Gap of a frustration-free condensate with 4 modes

N bosons with annihilators a, b, c, d have the Hamiltonian H/N, where H = 3B₁†B₁ + 3B₂†B₂ + B₃†B₃ and
B₁ = ab − ac
B₂ = b² − bc
B₃ = bd − cd
Bound the least nonzero level Δ as N → ∞.

All bounds are rounded outwards (lower ones down, upper ones up). The percentage width comes from the printed bounds.

H is a sum of positive terms hᵢⱼ, one for each pair of particles. On monomials in the creation operators it acts by differentiation, and is an integer matrix. It conserves n(b) + n(c) and n(d). Two particles: H = [[3,−3], [−3,3]] on ab,ac; H = [[6,−3], [−6,3]] on b²,bc; H = [[1,−1], [−1,1]] on bd,cd; and H = 0 on any other pair. So a pair term has norm 9.

Upper bounds. A condensate φ on which every B vanishes has zero energy. Move one boson to an eigenvector of the weighted sum of ∇B∇Bᵀ/|φ|². That state is an eigenstate of H/N up to an error of order 1/√N, so each nonzero eigenvalue x is at least Δ. A search for condensates with low x gave these examples. By amplitudes a:b:c:d,
0:0:1:0 has [[3,0,0,0], [0,3,0,0], [0,0,0,0], [0,0,0,1]], x(x − 1)(x − 3)² = 0, so Δ ≤ 1.
0:0:0:1 has [[0,0,0,0], [0,1,−1,0], [0,−1,1,0], [0,0,0,0]], x³(x − 2) = 0, so Δ ≤ 2.
1:0:0:12 has [[0,0,0,0], [0,147,−147,0], [0,−147,147,0], [0,0,0,0]]/145, x³(145x − 294) = 0, so Δ ≤ 294/145.
0:1:1:12 has [[0,0,0,0], [0,147,−147,0], [0,−147,147,0], [0,0,0,0]]/146, x³(73x − 147) = 0, so Δ ≤ 147/73.
3:1:1:36 has [[0,0,0,0], [0,1326,−1326,0], [0,−1326,1326,0], [0,0,0,0]]/1307, x³(1307x − 2652) = 0, so Δ ≤ 2.030.
1:1:1:4 has [[0,0,0,0], [0,22,−22,0], [0,−22,22,0], [0,0,0,0]]/19, x³(19x − 44) = 0, so Δ ≤ 44/19.

Lower bounds. H² sums products of pair terms that coincide (≥ 0), share one particle (T) or are disjoint (R ≥ 0). If T + tR ≥ κH for n particles and some fixed t, averaging over the n-subsets of N particles gives T + tR(n − 3)/(N − 3) ≥ κH(N − 2)/(n − 2). For large N the left side is at most H², so Δ ≥ κ/(n − 2). For n = 3, κ is the least generalized eigenvalue away from the zero mode. On the classes of connected states on which H acts:
a²b,a²c: H = [[6,−6], [−6,6]], T = [[36,−36], [−36,36]], κ = 6
ab²,abc,ac²: H = [[12,−6,0], [−12,9,−6], [0,−3,6]], T = [[126,−81,36], [−162,108,−54], [36,−27,18]], 2κ² − 27κ + 27 = 0, κ = (27 − 3√57)/4
abd,acd: H = [[4,−4], [−4,4]], T = [[12,−12], [−12,12]], κ = 3
b³,b²c,bc²: H = [[18,−6,0], [−18,12,−6], [0,−6,6]], T = [[270,−126,36], [−378,180,−54], [108,−54,18]], κ² − 18κ + 9 = 0, κ = 9 − 6√2
b²d,bcd,c²d: H = [[8,−4,0], [−8,5,−2], [0,−1,2]], T = [[38,−23,8], [−46,28,−10], [8,−5,2]], 4κ² − 23κ + 3 = 0, κ = (23 − √481)/8
bd²,cd²: H = [[2,−2], [−2,2]], T = [[4,−4], [−4,4]], κ = 2
So Δ ≥ 0.133.
For n = 4, t = 1, κ is the least generalized eigenvalue away from the zero mode. On the classes of connected states on which H acts:
a³b,a³c: H = [[9,−9], [−9,9]], T + R = [[108,−108], [−108,108]], κ = 12
a²b²,a²bc,a²c²: H = [[18,−9,0], [−18,15,−12], [0,−6,12]], T + R = [[360,−234,108], [−468,360,−252], [108,−126,144]], κ² − 32κ + 186 = 0, κ = 16 − √70
a²bd,a²cd: H = [[7,−7], [−7,7]], T + R = [[60,−60], [−60,60]], κ = 60/7
ab³,ab²c,abc²,ac³: H = [[27,−9,0,0], [−27,21,−12,0], [0,−12,15,−9], [0,0,−3,9]], T + R = [[756,−360,108,0], [−1080,666,−342,108], [324,−342,288,−162], [0,36,−54,54]], 2κ³ − 101κ² + 1170κ − 2232 = 0, κ = 2.370
ab²d,abcd,ac²d: H = [[14,−7,0], [−14,11,−8], [0,−4,8]], T + R = [[200,−128,56], [−256,184,−112], [56,−56,56]], 7κ² − 149κ + 504 = 0, κ = 4.219
abd²,acd²: H = [[5,−5], [−5,5]], T + R = [[28,−28], [−28,28]], κ = 28/5
b⁴,b³c,b²c²,bc³: H = [[36,−9,0,0], [−36,27,−12,0], [0,−18,18,−9], [0,0,−6,9]], T + R = [[1296,−486,108,0], [−1944,1026,−432,108], [648,−648,432,−162], [0,108,−108,54]], (κ − 18)(κ² − 45κ + 54) = 0, κ = (45 − 3√201)/2
b³d,b²cd,bc²d,c³d: H = [[21,−7,0,0], [−21,15,−8,0], [0,−8,9,−3], [0,0,−1,3]], T + R = [[420,−196,56,0], [−588,322,−134,24], [168,−134,88,−30], [0,8,−10,6]], 4κ³ − 123κ² + 674κ − 312 = 0, κ = 0.5095
b²d²,bcd²,c²d²: H = [[10,−5,0], [−10,7,−4], [0,−2,4]], T + R = [[88,−54,20], [−108,72,−36], [20,−18,16]], 5κ² − 64κ + 126 = 0, κ = (32 − √394)/5
bd³,cd³: H = [[3,−3], [−3,3]], T + R = [[12,−12], [−12,12]], κ = 4
So Δ ≥ 0.254.

Lower bounds on Δ as n grows. Knabe's version uses only the n-particle gap ε and the pair term's norm, and the other columns are κ/(n − 2):
n | largest matrix | gap ε of H ≥ | Knabe (ε − 9)/(n − 2) | t = 0 | t = 1 | t = 100 | seconds
3 | 3 | 2.575 | none | 0.133 | 0.133 | 0.133 | 0.04
4 | 4 | 3.238 | none | 0.190 | 0.254 | 0.580 | 0.06
5 | 5 | 3.981 | none | 0.235 | 0.361 | 0.806 | 0.09
7 | 7 | 5.672 | none | 0.305 | 0.540 | 0.959 | 0.2
10 | 10 | 8.536 | none | 0.378 | 0.727 | 0.9931 | 0.4
15 | 15 | 13.56 | 0.350 | 0.447 | 0.865 | 0.9976 | 0.9
25 | 25 | 23.62 | 0.635 | 0.491 | 0.934 | 0.9987 | 3

So 0.9987 ≤ Δ ≤ 1, a width of 0.13% of the upper bound. A worst state (uncertified) at n = 25, t = 100 has mean composition ≈0:≈0:96:4%, against 0:0:100:0% for the best condensate above.